# Aronszajn's intermediate Hamiltonians, which keep a few squares of a positive perturbation: two C–N σ bonds and one lone pair of N-methylacetamide

N-methylacetamide (C₃H₇NO, SMILES CNC(C)=O, with its heavy atoms numbered from the left). Bond lengths in Å: C1–N 1.44; N–C3 1.35. We keep 6 electrons in 5 delocalized RHF/6-31G orbitals, named by their main parts, and freeze the other 34. Filled in the mean field: 1 = σ(N–C3) + σ(C1–N), 2 = σ(N–C3) − σ(C1–N), 3 = p(N). Empty: 4 = σ*(C1–N), 5 = σ*(N–C3). The exchange integrals (pq|pq) listed below are rounded up, to keep the repulsion positive.

H = Σ h_pq E_pq + ½ Σ (pq|rs) (E_pq E_rs − δ_qr E_ps), where E_pq = a†_p↑ a_q↑ + a†_p↓ a_q↓. It is defined by these rounded integrals, in units of 10 millihartree, with h_pq = h_qp and (pq|rs) = (qp|rs) = (rs|pq). Any others are zero.
h11 = −390, h22 = −343, h33 = −316, h44 = −238, h55 = −241, h12 = −3, h14 = 43, h15 = −27, h24 = −34, h25 = −36
(11|11) = 70, (11|22) = 59, (11|33) = 57, (11|44) = 55, (11|55) = 62, (22|22) = 61, (22|33) = 52, (22|44) = 56, (22|55) = 54, (33|33) = 60, (33|44) = 48, (33|55) = 53, (44|44) = 61, (44|55) = 46, (55|55) = 66
(12|12) = 14, (13|13) = 9, (14|14) = 9, (15|15) = 9, (23|23) = 3, (24|24) = 11, (25|25) = 10, (34|34) = 3, (35|35) = 3, (45|45) = 6
(11|12) = 4, (11|14) = −11, (11|15) = 6, (11|24) = 8, (11|25) = 5, (11|45) = −4, (22|12) = −3, (22|14) = −6, (22|15) = 4, (22|24) = 4, (22|25) = 7, (22|45) = 3, (33|12) = 1, (33|14) = −10, (33|15) = 6, (33|24) = 9, (33|25) = 9, (44|12) = −9, (44|14) = −6, (44|15) = 6, (44|24) = −1, (44|25) = 5, (44|45) = 5, (55|12) = 9, (55|14) = −6, (55|15) = 1, (55|24) = 10, (55|25) = 4, (55|45) = −5
(12|14) = 2, (12|15) = −2, (12|24) = 4, (12|25) = −2, (12|45) = −6, (13|34) = −3, (13|35) = 2, (14|15) = −4, (14|24) = −6, (14|25) = −5, (14|45) = 1, (15|24) = −1, (15|25) = 6, (15|45) = 2, (23|34) = 1, (23|35) = 1, (24|25) = 4, (24|45) = −3, (25|45) = 3, (34|35) = −1

Proved bounds are rounded outwards, and the gaps between them come from the printed numbers. Means, estimates and other approximate numbers below are rounded one at a time, so a list of them can miss its exact total in the last digit, and one that shows as zero may just be small.

Let E be the lowest energy of 6 electrons in a singlet. The plan is to write H = B + V, where B's spectrum is known and V is positive, and then to keep just enough of V. We use the whole space to decide what to keep. But the proof needs V's action on only a few states, so it also works when there are infinitely many, provided that B has only finitely many levels, and no continuum, below E. Write n1 = E_11, T12 = E_12 + E_21 and so on.

## A trial state

H is small enough to diagonalize numerically, so we use the ground state and its energy to choose a short trial state, allowing up to nine configurations and 30 determinants in all. For an upper bound, mix these configurations, where |↑↓220⟩ means a†_1↑ a†_2↓ a†_3↑ a†_3↓ a†_4↑ a†_4↓ acting on the vacuum, and so on:
φ1 = |22200⟩
φ2 = |20220⟩
φ3 = |20202⟩
φ4 = |↑↑2↓↓⟩ + |↑↓2↑↓⟩ − 2|↑↓2↓↑⟩ − 2|↓↑2↑↓⟩ + |↓↑2↓↑⟩ + |↓↓2↑↑⟩
φ5 = |↑↓220⟩ − |↓↑220⟩
φ6 = |↑↓202⟩ − |↓↑202⟩
φ7 = |02220⟩
φ8 = |02202⟩
φ9 = |202↑↓⟩ − |202↓↑⟩
The determinant |22200⟩ has the energy −2·390 − 2·343 − 2·316 + 70 + 61 + 60 + 4·59 + 4·57 + 4·52 − 2·14 − 2·9 − 2·3 = −1287. By the Slater–Condon rules, the lower triangle of ⟨φi|H + 1287|φj⟩ is
φ1: 0
φ2: 11, 188
φ3: 10, 6, 235
φ4: 30, −36, −6, 2838
φ5: 12, −18, 0, 54, 468
φ6: −12, 0, 30, −54, 12, 528
φ7: 9, 14, 0, −6, −32, 0, 265
φ8: 9, 0, 14, −36, 0, 16, 6, 278
φ9: 8, 4, −16, 54, −14, −22, 0, 0, 400
Take ψ = 200 φ1 − 12 φ2 − 9 φ3 − 2 φ4 − 6 φ5 + 5 φ6 − 7 φ7 − 6 φ8 − 4 φ9. Then ⟨ψ|H + 1287|ψ⟩ = −112592 and ⟨ψ|ψ⟩ = 40512, so E ≤ −1287 − 112592/40512 ≤ −1289.77.

## Choosing the solvable part

Taking V to be the whole repulsion would leave a lowest energy of about −2169, which is far too low. So put only the repulsion of the density's fluctuation into V. That is ½ Σ (pq|rs) δE_pq δE_rs, with each δE measured from its mean in φ1, and an exact Cholesky factorization shows that it is a sum of squares. What it leaves of H is
−1054 − 73.5 n1 − 48.5 n2 − 17 n3 + 35 n4 + 50 n5 + 0.5 T12 − 4 T14 + T15 + 3.5 T24 + 2.5 T25 − 1.5 T45
Squaring a_p ± a_q and its adjoint bounds each ±T_pq by n_p + n_q, by 4 − n_p − n_q, and so by 2. Use the first if φ1 has fewer than two electrons in p and q, the second if it has more, and otherwise 2. Putting those squares into V too leaves
B = −1078 − 73 n1 − 48 n2 − 17 n3 + 33.5 n4 + 48.5 n5

From here on, measure energies from −1287, so that the upper bound from ψ is −2.77. With the occupations written in a row, the lowest of B's 50 singlet levels are
−67 for 22200, −16.5 for 22110, −1.5 for 22101, 14.5 for 21210, 29.5 for 21201
Each square that we keep will have rank one, so adding it to B can lift only one level past a given energy. So a tight bound needs a square for each level of B below E. If no level lies between E and the energy of ψ, that is two squares.

## Keeping one square

Since V = H − B is positive, the Cauchy–Schwarz inequality gives V ≥ V|ψ⟩⟨ψ|V/⟨ψ|V|ψ⟩. More generally, for several states u,
V ≥ Σ V|u_j⟩ (S⁻¹)_jk ⟨u_k|V, with S_jk = ⟨u_j|V|u_k⟩,
because the difference is (1 − R)† V (1 − R), for R = Σ |u_j⟩ (S⁻¹)_jk ⟨u_k|V. Call B plus the right-hand side H′. It acts on each u just as H does, so it is best to start with a good trial state.
For the normalized ψ, V has a mean of about 61.8, and Vψ has a length of about 65.9, with 94% of its weight on 22200, leaving out any smaller parts.

The lowest levels of H′ are now about −16.50, −3.58 and −1.50. In its lowest state, the part of V that has been left out has a mean of about 81.50.

## The second square

Let w be the lowest state of H′, normalized, and V′ the part of V that is left out. Adding a state χ to the u raises the energy of w by ⟨χ|V′|w⟩²/⟨χ|V′|χ⟩, but the lowest level can't rise past the present second one. For each new square, we evaluate that formula for every configuration of up to six determinants that the u don't already span. The leading candidates are those in the top three, either by that formula or by their weight in w. Here are the leading candidates out of 50 configurations, with computed values.

|22200⟩: weight 0.000 in w, raises its energy by 0.00, new lowest level −16.50
|22↑↓0⟩ − |22↓↑0⟩: weight 1.000 in w, raises its energy by 81.50, new lowest level −3.58
|22↑0↓⟩ − |22↓0↑⟩: weight 0.000 in w, raises its energy by 0.11, new lowest level −16.48
|2↑↓20⟩ − |2↓↑20⟩: weight 0.000 in w, raises its energy by 1.02, new lowest level −16.05
|20↑↓2⟩ − |20↓↑2⟩: weight 0.000 in w, raises its energy by 0.94, new lowest level −15.91

Take χ1 = |22↑↓0⟩ − |22↓↑0⟩. For the normalized χ1, V has a mean of about 81.5, and Vχ1 has a length of about 84.6, with 93% of its weight on 22110, leaving out any smaller parts.

The lowest levels of H′ are now about −3.58, −1.53 and 14.68. In its lowest state, the part of V that has been left out has a mean of about 1.75.

## The third square

|22200⟩: weight 0.971 in w, raises its energy by 0.01, new lowest level −3.57
|22020⟩: weight 0.004 in w, raises its energy by 0.45, new lowest level −3.47
|22002⟩: weight 0.001 in w, raises its energy by 0.20, new lowest level −3.50
|2↑2↓0⟩ − |2↓2↑0⟩: weight 0.008 in w, raises its energy by 0.66, new lowest level −3.46

Take χ2 = |2↑2↓0⟩ − |2↓2↑0⟩. For the normalized χ2, V has a mean of about 85.5, and Vχ2 has a length of about 87.4, with 96% of its weight on 21210, leaving out any smaller parts.

The lowest levels of H′ are now about −3.46, −1.53 and 29.46. In its lowest state, the part of V that has been left out has a mean of about 1.11.

## The fourth square

|22200⟩: weight 0.978 in w, raises its energy by 0.00, new lowest level −3.46
|22020⟩: weight 0.004 in w, raises its energy by 0.48, new lowest level −3.34
|22002⟩: weight 0.001 in w, raises its energy by 0.21, new lowest level −3.38
|20220⟩: weight 0.003 in w, raises its energy by 0.00, new lowest level −3.46
|022↑↓⟩ − |022↓↑⟩: weight 0.001 in w, raises its energy by 0.15, new lowest level −3.37

Take χ3 = |22020⟩. For the normalized χ3, V has a mean of about 115.0, and Vχ3 has a length of about 117.1, with 96% of its weight on 22020, leaving out any smaller parts.

The lowest levels of H′ are now about −3.34, −1.53 and 29.46. In its lowest state, the part of V that has been left out has a mean of about 0.65.

## The fifth square

|22200⟩: weight 0.982 in w, raises its energy by 0.01, new lowest level −3.34
|22002⟩: weight 0.001 in w, raises its energy by 0.17, new lowest level −3.28
|20220⟩: weight 0.003 in w, raises its energy by 0.00, new lowest level −3.34
|↑22↓0⟩ − |↓22↑0⟩: weight 0.002 in w, raises its energy by 0.17, new lowest level −3.29
|022↑↓⟩ − |022↓↑⟩: weight 0.001 in w, raises its energy by 0.15, new lowest level −3.25

Take χ4 = |022↑↓⟩ − |022↓↑⟩. For the normalized χ4, V has a mean of about 99.0, and Vχ4 has a length of about 104.3, with 90% of its weight on 02211, 2.3% on 11211 and 1.8% on 20211, leaving out any smaller parts.

The lowest levels of H′ are now about −3.25, −1.53 and 29.48. In its lowest state, the part of V that has been left out has a mean of about 0.46.

## The sixth square

|22200⟩: weight 0.983 in w, raises its energy by 0.00, new lowest level −3.25
|220↑↓⟩ − |220↓↑⟩: weight 0.001 in w, raises its energy by 0.08, new lowest level −3.22
|22002⟩: weight 0.001 in w, raises its energy by 0.17, new lowest level −3.19
|20220⟩: weight 0.003 in w, raises its energy by 0.00, new lowest level −3.25
|↑22↓0⟩ − |↓22↑0⟩: weight 0.002 in w, raises its energy by 0.18, new lowest level −3.20

Take χ5 = |22002⟩. For the normalized χ5, V has a mean of about 106.0, and Vχ5 has a length of about 108.5, with 95% of its weight on 22002, leaving out any smaller parts.

The lowest levels of H′ are now about −3.19, −1.53 and 29.49. In its lowest state, the part of V that has been left out has a mean of about 0.29.

## The seventh square

|22200⟩: weight 0.984 in w, raises its energy by 0.01, new lowest level −3.18
|220↑↓⟩ − |220↓↑⟩: weight 0.001 in w, raises its energy by 0.05, new lowest level −3.17
|20220⟩: weight 0.003 in w, raises its energy by 0.00, new lowest level −3.19
|↑22↓0⟩ − |↓22↑0⟩: weight 0.002 in w, raises its energy by 0.18, new lowest level −3.13
|↑220↓⟩ − |↓220↑⟩: weight 0.000 in w, raises its energy by 0.03, new lowest level −3.18

Take χ6 = |↑22↓0⟩ − |↓22↑0⟩. For the normalized χ6, V has a mean of about 91.5, and Vχ6 has a length of about 94.2, with 94% of its weight on 12210, leaving out any smaller parts.

The lowest levels of H′ are now about −3.13, −1.53 and 29.51. In its lowest state, the part of V that has been left out has a mean of about 0.12.
More squares could raise the bound further, but we allow only seven.

## Proving the bound

Completing squares in two different orders shows that the number of levels of H′ below L is the number of levels of B below L, less the number of negative eigenvalues of the Weinstein–Aronszajn matrix
W_jk = S_jk + ⟨u_j|V (B − L)⁻¹ V|u_k⟩.
Take L = −3.14, which has two levels of B below it. With the states as written, and not normalized, the lower triangle of W is about
ψ: 18337
χ1: 0, −812.3
χ2: 2244, 0, 1005
χ3: 1492, 0, −19.18, 474.4
χ4: −1063, 0, 24.34, 2.261, 334.3
χ5: 965.6, 0, −0.4466, 33.32, −2.555, 278.1
χ6: −1137, 0, −49.99, 37.83, −2.522, 2.450, 584.7
Gaussian elimination in exact arithmetic, on the unrounded matrix, gives pivots of about 18337, −812, 731, 297, 182, 117 and −102, of which two are negative. So H′ has no level below L, and E ≥ −1287 − 3.14 = −1290.14.

## Result

So −1290.14 ≤ E ≤ −1289.77 is proved for this Hamiltonian. The window is 0.37 wide (about 3.7 millihartree), against the 2.77 by which the upper bound lies below the mean-field determinant. Diagonalizing in floating point gives E ≈ −1290.08, which isn't part of the proof.

# The same method for two C–N σ bonds and one lone pair of N-methylacetamide with its N–C3 bond stretched to 1.60 Å

N-methylacetamide (C₃H₇NO, SMILES CNC(C)=O, with its heavy atoms numbered from the left), with its N–C3 bond stretched from 1.35 to 1.60 Å. Bond lengths in Å: C1–N 1.44. We keep 6 electrons in 5 delocalized RHF/6-31G orbitals, named by their main parts, and freeze the other 34. Filled in the mean field: 1 = σ(N–C3) + σ(C1–N), 2 = σ(N–C3) − σ(C1–N), 3 = p(N). Empty: 4 = σ*(C1–N) − σ*(N–C3), 5 = σ*(C1–N) + σ*(N–C3). The exchange integrals (pq|pq) listed below are rounded up, to keep the repulsion positive.

H = Σ h_pq E_pq + ½ Σ (pq|rs) (E_pq E_rs − δ_qr E_ps), where E_pq = a†_p↑ a_q↑ + a†_p↓ a_q↓. It is defined by these rounded integrals, in units of 10 millihartree, with h_pq = h_qp and (pq|rs) = (qp|rs) = (rs|pq). Any others are zero.
h11 = −364, h22 = −319, h33 = −305, h44 = −236, h55 = −235, h12 = 2, h14 = 45, h15 = 28, h24 = 26, h25 = −42, h45 = 3
(11|11) = 66, (11|22) = 55, (11|33) = 55, (11|44) = 53, (11|55) = 57, (22|22) = 56, (22|33) = 50, (22|44) = 52, (22|55) = 52, (33|33) = 61, (33|44) = 47, (33|55) = 50, (44|44) = 58, (44|55) = 44, (55|55) = 62
(12|12) = 13, (13|13) = 8, (14|14) = 10, (15|15) = 8, (23|23) = 3, (24|24) = 10, (25|25) = 11, (34|34) = 3, (35|35) = 2, (45|45) = 7
(11|12) = −3, (11|14) = −11, (11|15) = −6, (11|24) = −6, (11|25) = 6, (11|45) = 3, (22|12) = 2, (22|14) = −5, (22|15) = −4, (22|24) = −2, (22|25) = 7, (22|45) = −3, (33|14) = −11, (33|15) = −7, (33|24) = −6, (33|25) = 11, (33|45) = −1, (44|12) = 8, (44|14) = −5, (44|15) = −6, (44|24) = 3, (44|25) = 4, (44|45) = −5, (55|12) = −9, (55|14) = −6, (55|15) = −2, (55|24) = −9, (55|25) = 5, (55|45) = 5
(12|14) = −1, (12|15) = −1, (12|24) = 5, (12|25) = 1, (12|45) = −7, (13|23) = 1, (13|34) = −3, (13|35) = −2, (14|15) = 4, (14|24) = 6, (14|25) = −6, (14|45) = −1, (15|24) = −2, (15|25) = −6, (15|45) = 2, (23|34) = −1, (23|35) = 1, (24|25) = −3, (24|45) = −4, (25|45) = −3, (34|35) = 1

Let E be the lowest energy of 6 electrons in a singlet.

## A trial state

H is small enough to diagonalize numerically, so we use the ground state and its energy to choose a short trial state, allowing up to nine configurations and 30 determinants in all. For an upper bound, mix these configurations, where |↑↓220⟩ means a†_1↑ a†_2↓ a†_3↑ a†_3↓ a†_4↑ a†_4↓ acting on the vacuum, and so on:
φ1 = |22200⟩
φ2 = |20220⟩
φ3 = |↑↑2↓↓⟩ + |↑↓2↑↓⟩ − 2|↑↓2↓↑⟩ − 2|↓↑2↑↓⟩ + |↓↑2↓↑⟩ + |↓↓2↑↑⟩
φ4 = |20202⟩
φ5 = |02220⟩
φ6 = |↑↓220⟩ − |↓↑220⟩
φ7 = |↑↓202⟩ − |↓↑202⟩
φ8 = |02202⟩
φ9 = |022↑↓⟩ − |022↓↑⟩
The determinant |22200⟩ has the energy −2·364 − 2·319 − 2·305 + 66 + 56 + 61 + 4·55 + 4·55 + 4·50 − 2·13 − 2·8 − 2·3 = −1201. By the Slater–Condon rules, the lower triangle of ⟨φi|H + 1201|φj⟩ is
φ1: 0
φ2: 10, 154
φ3: 36, −42, 2418
φ4: 11, 7, −6, 194
φ5: 10, 13, −6, 0, 220
φ6: −12, 16, −54, 0, 26, 388
φ7: 12, 0, 48, −28, 0, 14, 446
φ8: 8, 0, −42, 13, 7, 0, −18, 238
φ9: 8, 0, 48, 0, −16, −24, −16, 4, 440
Take ψ = 200 φ1 − 13 φ2 − 3 φ3 − 11 φ4 − 9 φ5 + 7 φ6 − 6 φ7 − 7 φ8 − 3 φ9. Then ⟨ψ|H + 1201|ψ⟩ = −140036 and ⟨ψ|ψ⟩ = 40716, so E ≤ −1201 − 140036/40716 ≤ −1204.43.

## Choosing the solvable part

Taking V to be the whole repulsion would leave a lowest energy of about −2060, which is far too low. So put only the repulsion of the density's fluctuation into V. That is ½ Σ (pq|rs) δE_pq δE_rs, with each δE measured from its mean in φ1, and an exact Cholesky factorization shows that it is a sum of squares. What it leaves of H is
−1006 − 64.5 n1 − 43.5 n2 − 11.5 n3 + 24 n4 + 38 n5 − 3 T14 − T15 + 2 T25
Squaring a_p ± a_q and its adjoint bounds each ±T_pq by n_p + n_q, by 4 − n_p − n_q, and so by 2. Use the first if φ1 has fewer than two electrons in p and q, the second if it has more, and otherwise 2. Putting those squares into V too leaves
B = −1018 − 64.5 n1 − 43.5 n2 − 11.5 n3 + 24 n4 + 38 n5

From here on, measure energies from −1201, so that the upper bound from ψ is −3.43. With the occupations written in a row, the lowest of B's 50 singlet levels are
−56 for 22200, −20.5 for 22110, −6.5 for 22101, 11.5 for 21210, 15 for 22020, 25.5 for 21201
Each square that we keep will have rank one, so adding it to B can lift only one level past a given energy. So a tight bound needs a square for each level of B below E. If no level lies between E and the energy of ψ, that is three squares.

## Keeping one square

For the normalized ψ, V has a mean of about 49.7, and Vψ has a length of about 54.7, with 91% of its weight on 22200, leaving out any smaller parts.

The lowest levels of H′ are now about −20.50, −6.50 and −4.49. In its lowest state, the part of V that has been left out has a mean of about 69.50.

## The second square

Here are the leading candidates out of 50 configurations, with computed values.

|22200⟩: weight 0.000 in w, raises its energy by 0.00, new lowest level −20.50
|22↑↓0⟩ − |22↓↑0⟩: weight 1.000 in w, raises its energy by 69.50, new lowest level −6.51
|22↑0↓⟩ − |22↓0↑⟩: weight 0.000 in w, raises its energy by 0.06, new lowest level −20.49
|2↑↓20⟩ − |2↓↑20⟩: weight 0.000 in w, raises its energy by 1.73, new lowest level −19.75
|20↑↓2⟩ − |20↓↑2⟩: weight 0.000 in w, raises its energy by 1.40, new lowest level −19.63

Take χ1 = |22↑↓0⟩ − |22↓↑0⟩. For the normalized χ1, V has a mean of about 69.5, and Vχ1 has a length of about 74.3, with 88% of its weight on 22110, 2.6% on 21120, 2.2% on 20112 and 1.8% on 21111, leaving out any smaller parts.

The lowest levels of H′ are now about −6.51, −4.49 and 11.94. In its lowest state, the part of V that has been left out has a mean of about 67.35.

## The third square

|22↑0↓⟩ − |22↓0↑⟩: weight 0.999 in w, raises its energy by 67.35, new lowest level −4.49
|2↑↓20⟩ − |2↓↑20⟩: weight 0.000 in w, raises its energy by 0.22, new lowest level −6.43
|2↑↓↑↓⟩ − |2↑↓↓↑⟩ − |2↓↑↑↓⟩ + |2↓↑↓↑⟩: weight 0.000 in w, raises its energy by 0.05, new lowest level −6.49
|20↑2↓⟩ − |20↓2↑⟩: weight 0.000 in w, raises its energy by 1.23, new lowest level −5.77
|02↑2↓⟩ − |02↓2↑⟩: weight 0.000 in w, raises its energy by 1.06, new lowest level −5.85

Take χ2 = |22↑0↓⟩ − |22↓0↑⟩. For the normalized χ2, V has a mean of about 67.5, and Vχ2 has a length of about 71.5, with 89% of its weight on 22101, 2.0% on 02121 and 2.0% on 20121, leaving out any smaller parts.

The lowest levels of H′ are now about −4.49, 11.94 and 15.42. In its lowest state, the part of V that has been left out has a mean of about 3.56.

## The fourth square

|22200⟩: weight 0.942 in w, raises its energy by 0.00, new lowest level −4.49
|22020⟩: weight 0.013 in w, raises its energy by 1.39, new lowest level −4.27
|22002⟩: weight 0.001 in w, raises its energy by 0.20, new lowest level −4.43
|2↑2↓0⟩ − |2↓2↑0⟩: weight 0.023 in w, raises its energy by 1.74, new lowest level −4.16

Take χ3 = |2↑2↓0⟩ − |2↓2↑0⟩. For the normalized χ3, V has a mean of about 70.5, and Vχ3 has a length of about 73.2, with 93% of its weight on 21210 and 1.8% on 20220, leaving out any smaller parts.

The lowest levels of H′ are now about −4.16, 15.36 and 25.46. In its lowest state, the part of V that has been left out has a mean of about 1.88.

## The fifth square

|22200⟩: weight 0.963 in w, raises its energy by 0.00, new lowest level −4.16
|22020⟩: weight 0.014 in w, raises its energy by 1.38, new lowest level −3.94
|220↑↓⟩ − |220↓↑⟩: weight 0.002 in w, raises its energy by 0.12, new lowest level −4.13
|22002⟩: weight 0.001 in w, raises its energy by 0.21, new lowest level −4.10
|20220⟩: weight 0.003 in w, raises its energy by 0.00, new lowest level −4.16

Take χ4 = |22020⟩. For the normalized χ4, V has a mean of about 102.0, and Vχ4 has a length of about 105.2, with 94% of its weight on 22020 and 1.8% on 21021, leaving out any smaller parts.

The lowest levels of H′ are now about −3.94, 25.46 and 29.07. In its lowest state, the part of V that has been left out has a mean of about 0.52.
The best of the leading candidates for a sixth square, |220↑↓⟩ − |220↓↑⟩, would raise the lowest level only to about −3.90, so stop here.

## Proving the bound

Take L = −3.95, which has three levels of B below it. With the states as written, and not normalized, the lower triangle of W is about
ψ: 23804
χ1: 0, −432.24
χ2: 0, −118.64, −3429.6
χ3: 3416.3, 0, 0, 792.61
χ4: 2579.4, 0, 0, 23.344, 657.28
Gaussian elimination in exact arithmetic, on the unrounded matrix, gives pivots of about 23804, −432, −3397, 302 and −20, of which three are negative. So H′ has no level below L, and E ≥ −1201 − 3.95 = −1204.95.

## Result

So −1204.95 ≤ E ≤ −1204.43 is proved for this Hamiltonian. The window is 0.52 wide (about 5.2 millihartree), against the 3.43 by which the upper bound lies below the mean-field determinant. Diagonalizing in floating point gives E ≈ −1204.75, which isn't part of the proof.